35 electrons with spin and two valleys in a two-dimensional parabolic dot

N = 35 electrons with spin and two valleys have H = Σ½(pᵢ² + rᵢ²) + ΣV(rᵢⱼ) on ℝ², in oscillator units, with V = 2/r for each of 595 pair distances r. E is the ground-state energy.

Bounds are rounded outwards (lower ones down, upper ones up), and the constants in the tangent bound in the safe direction; a tiny safety margin can shift even round values. Gaps come from the printed numbers.

Filling shells gives 4 × 1 + 8 × 2 + 12 × 3 + 11 × 4 = 100 for V = 0, of which 99 is internal. Keeping fractions x of the internal kinetic energy and y of the trap leaves 99√(xy).

Tangent: convexity in r² gives 1/r ≥ 3/(2 × 4.25) − r²/(2 × 4.25³). Over 595 pairs that uses 35 × 2/4.25³ ≤ 0.911867 of the trap, so E ≥ 1 + 99√0.088133 + 1785/4.25, at least 450.39.

Pairs: give them 0.8 of the kinetic energy and 0.98 of the trap, as 1.6p²/35 + 0.98r²/70 + 2/r each. Its levels are certified to be at least 0.7667 if even and 0.7694 if odd, and the Young diagram [4⁸,3] allows the most even pairs, (595 − 85)/2 = 255. So E ≥ 1 + 99√(0.2 × 0.02) + 255 × 0.7667 + 340 × 0.7694 ≥ 464.36. Giving them everything, as Hall and Post do, yields 464.58, which is better.

Onsager: centre a countercharge 35 on the centre of mass, ρ = 0, with surface density ∝ √(5.65² − ρ²). In the plane its potential is at least 26.25π(1 − ρ²/63.845)/5.65, and its self-energy is 367.5π/5.65. Spreading each electron on a sphere of radius 5.65/√105 costs at most √105/5.65. As field energy is positive, ΣV + 0.91446 × ½Σρᵢ² ≥ 2 × (306.514 − 63.477) up to rounding, so E ≥ 1 + 99√0.08554 + 486.074, at least 516.02.

From above, average the C(16, 11) determinants of least quanta at internal frequency Ω. By relative quanta q, with 1/r in units of √(πΩ/2):
q | pairs | ⟨1/r⟩ | product
0 | 6475/64 | 1 | 101.172
1 | 375/2 | 1/2 | 93.750
2 | 6435/64 | 1/2 | 50.273
3 | 965/8 | 3/8 | 45.234
4 | 2865/64 | 3/8 | 16.787
5 | 275/8 | 5/16 | 10.742
6 | 385/64 | 5/16 | 1.880
The sum is 319.838, so the energy is 1 + 49.5(Ω + 1/Ω) + 801.715√Ω, and Ω = 0.24 gives E ≤ 611.89.

Relative to the shift 611.89 − 100, the gaps are 32% for the tangent, 29% for pairs and 19% for Onsager, so 516.02 ≤ E ≤ 611.89.

For other N:
N | free | tangent point | tangent bound | radius | Onsager | Ω | upper
17 | 35 | 3.4 | 133.48 | 4.5 | 140.44 | 0.28 | 180.44
34 | 96 | 4.25 | 429.10 | 5.6 | 490.15 | 0.24 | 582.79
36 | 104 | 4.3 | 472.18 | 5.7 | 542.44 | 0.24 | 641.57
70 | 280 | 5.35 | 1436.90 | 7.05 | 1745.93 | 0.21 | 1965.30